Free energy of the face-cubic ferromagnet on the star (3.12.12) lattice

The infinite star (3.12.12) lattice has sites A to F in each cell (x,y). The bonds are A–B, A–C, A–F(0,−1), B–C, B–E(−1,0), C–D, D–E, D–F, E–F and their translates, where a bare letter means cell 0. Each site has a unit vector along one of the axes X, Y, Z or their opposites x, y, z, and cᵢⱼ is the scalar product of two of them. The Boltzmann weight has a factor 3^cᵢⱼ for each bond. Z sums these weights on a box of N sites with free boundaries. Bound p = lim (ln Z)/N, which is −βf per site.

Bounds are rounded outwards (lower ones down, upper ones up). Gaps and percentages come from the printed numbers.

Give the states X, Y, Z, x, y, z independent probabilities (9/130, 9/130, 1/130, 9/130, 9/130, 93/130) on every site. By Gibbs–Bogoliubov, p is at least any state's entropy plus its mean log weight, here 1.01652 + 0.75124 ln 3, so p ≥ 1.8418.

Order the sites by y, then x, then letter, and write the weight as a product of one factor W per site, which depends on that site and on a few earlier ones, its shield. Summing over the last site turns its W into a number R(shield), and so on backwards, so each site multiplies Z by between min R and max R. Moving a positive factor from some sites in one W to their translates in another leaves p unchanged, and can make R more even. Each site is numbered 0, and its shield 1, 2, … is the first k of its list, but always includes those before the semicolon, with which it interacts.
A: F(0,−1); E(−1,0), F(1,−1), F(−1,0), F(2,−1)
B: A, E(−1,0); F(1,−1), F(−1,0), F(2,−1)
C: B, A; F(1,−1), F(−1,0), F(2,−1)
D: C; F(1,−1), F(−1,0), F(2,−1), F(−2,0)
E: D; F(1,−1), F(2,−1), F(−1,0), F(3,−1)
F: E, D; F(−1,0), F(2,−1), F(−2,0)
Shield states are listed up to rotations and reflections of all the spins together.

With nothing moved, only the sites that interact with site 0 matter.
A: W = 3^c₀₁, and R = 3 + 4 + 1/3 = 22/3 always.
B: W = 3^(c₀₁ + c₀₂), so R(XX) = 9 + 4 + 1/9 = 118/9, R(XY) = 2×3 + 2 + 2×1/3 = 26/3, R(Xx) = 6.
C: W = 3^(c₀₁ + c₀₂), so R(XX) = 9 + 4 + 1/9 = 118/9, R(XY) = 2×3 + 2 + 2×1/3 = 26/3, R(Xx) = 6.
D: W = 3^c₀₁, and R = 3 + 4 + 1/3 = 22/3 always.
E: W = 3^c₀₁, and R = 3 + 4 + 1/3 = 22/3 always.
F: W = 3^(c₀₁ + c₀₂), so R(XX) = 9 + 4 + 1/9 = 118/9, R(XY) = 2×3 + 2 + 2×1/3 = 26/3, R(Xx) = 6.
Hence 22/3 × 6 × 6 × 22/3 × 22/3 × 6 ≤ e^(6p) ≤ 22/3 × 118/9 × 118/9 × 22/3 × 22/3 × 118/9, and 1.892 ≤ p ≤ 2.283.

At k = 1, move factors from 1,2 of C to 0,1 of B and 1,2 of F to 0,1 of E.
A: W = 3^c₀₁, and R = 3 + 4 + 1/3 = 22/3 always.
B: W = 3^(c₀₁ + c₀₂) · (3/2)^c₀₁, so R(XX) = 27/2 + 4 + 2/27 = 949/54, R(XY) = 9/2 + 3 + 2 + 2/9 + 1/3 = 181/18, R(Xx) = 3/2 + 4 + 2/3 = 37/6.
C: W = 3^(c₀₁ + c₀₂) · (2/3)^c₁₂, so R(XX) = 6 + 4×2/3 + 2/27 = 236/27, R(XY) = 2×3 + 2 + 2×1/3 = 26/3, R(Xx) = 6×3/2 = 9.
D: W = 3^c₀₁, and R = 3 + 4 + 1/3 = 22/3 always.
E: W = 3^c₀₁ · (3/2)^c₀₁, and R = 9/2 + 4 + 2/9 = 157/18 always.
F: W = 3^(c₀₁ + c₀₂) · (2/3)^c₁₂, so R(XX) = 6 + 4×2/3 + 2/27 = 236/27, R(XY) = 2×3 + 2 + 2×1/3 = 26/3, R(Xx) = 6×3/2 = 9.
Hence 22/3 × 37/6 × 26/3 × 22/3 × 157/18 × 26/3 ≤ e^(6p) ≤ 22/3 × 949/54 × 9 × 22/3 × 157/18 × 9, and 2.048 ≤ p ≤ 2.236.

At k = 2, move factors from 1,2 of A to 2,0 of E; 1,2 of B to 0,2 of A; 1,2 of C to 0,1 of B; 1,2 of E to 0,2 of D and 1,2 of F to 0,1 of E.
A: W = 3^c₀₁ · (24/29)^c₁₂ · (32/19)^c₀₂, so R(XX) = 4.1815 + 4×0.8276 + 0.1638 ≈ 7.656, R(XY) = 3.000 + 1.684 + 2 + 0.333 + 0.594 = 7.611, R(Xx) = 2.1523 + 4×1.2083 + 0.6784 ≈ 7.664.
B: W = 3^(c₀₁ + c₀₂) · (19/32)^c₁₂ · (28/19)^c₀₁, so R(XX) = 7.87500 + 4×0.59375 + 0.04477 ≈ 10.29, R(XY) = 4.4211 + 3.0000 + 2 + 0.2262 + 0.3333 ≈ 9.981, R(Xx) = 2.482 + 4×1.684 + 1.143 ≈ 10.36.
C: W = 3^(c₀₁ + c₀₂) · (19/28)^c₁₂, so R(XX) = 171/28 + 4×19/28 + 19/252 = 1121/126, R(XY) = 2×3 + 2 + 2×1/3 = 26/3, R(Xx) = 6×28/19 = 168/19.
D: W = 3^c₀₁ · (23/21)^c₀₂, so R(XX) = 3.286 + 4 + 0.304 = 7.590, R(XY) = 3.0000 + 1.0952 + 2 + 0.3333 + 0.9130 ≈ 7.342, R(Xx) = 2.739 + 4 + 0.365 = 7.104.
E: W = 3^c₀₁ · (29/24)^c₀₂ · (21/23)^c₁₂ · (28/19)^c₀₁, so R(XX) = 4.878 + 4×0.913 + 0.171 = 8.701, R(XY) = 4.421 + 1.208 + 2 + 0.226 + 0.828 = 8.683, R(Xx) = 4.00726 + 4×1.09524 + 0.29934 ≈ 8.688.
F: W = 3^(c₀₁ + c₀₂) · (19/28)^c₁₂, so R(XX) = 171/28 + 4×19/28 + 19/252 = 1121/126, R(XY) = 2×3 + 2 + 2×1/3 = 26/3, R(Xx) = 6×28/19 = 168/19.
Hence, rounding outwards, 7.611 × 9.980 × 26/3 × 7.104 × 8.683 × 26/3 ≤ e^(6p) ≤ 7.665 × 10.37 × 1121/126 × 7.591 × 8.701 × 1121/126, and 2.128 ≤ p ≤ 2.157.

Next, arbitrary moved factors are optimized for each side separately, the lower one by a local search. The upper bound is then the Markov entropy decomposition, which replaces the entropy per site by that of a site given its shield. Gaps are relative to Δ = p − 1.7918, the gain over uniformly random states, which is 0.349 at the midpoint of the best bounds.
k | shield states | p ≥ | p ≤ | gap/Δ | time
1 | 12 | 2.067 | 2.225 | 45% | 0.2 s
2 | 18 | 2.135 | 2.148 | 3.7% | 0.3 s
3 | 66 | 2.1404 | 2.1420 | 0.46% | 0.5 s
4 | 288 | 2.14099 | 2.14138 | 0.11% | 5 s
5 | 1,416 | 2.141145 | 2.141222 | 0.022% | 2 s

The Bethe approximation, 2.0928, lies 14% of Δ below the best lower bound. At k = 4, the upper bound is 2.283 with nothing moved, no better with one-site factors, 2.14150 with pairs and 2.14138 with triples, as with all factors.

The local distribution that attains the k = 5 upper bound has, uncertified, ⟨cᵢⱼ⟩ = 0.449, against 0.501 in the product state. With the weight 3^(cᵢⱼ) changed to w^(cᵢⱼ), the bounds on p are these.
w | product state ≥ | k = 4 ≥ | k = 4 ≤
3/2 | 1.791 | 1.83532966 | 1.83532969
2 | 1.791 | 1.9241822 | 1.9241867
5/2 | 1.791 | 2.029794 | 2.029862
3 | 1.841 | 2.14099 | 2.14138
4 | 2.150 | 2.3612 | 2.3646
5 | 2.448 | 2.566 | 2.579
8 | 3.127 | 3.130 | 3.152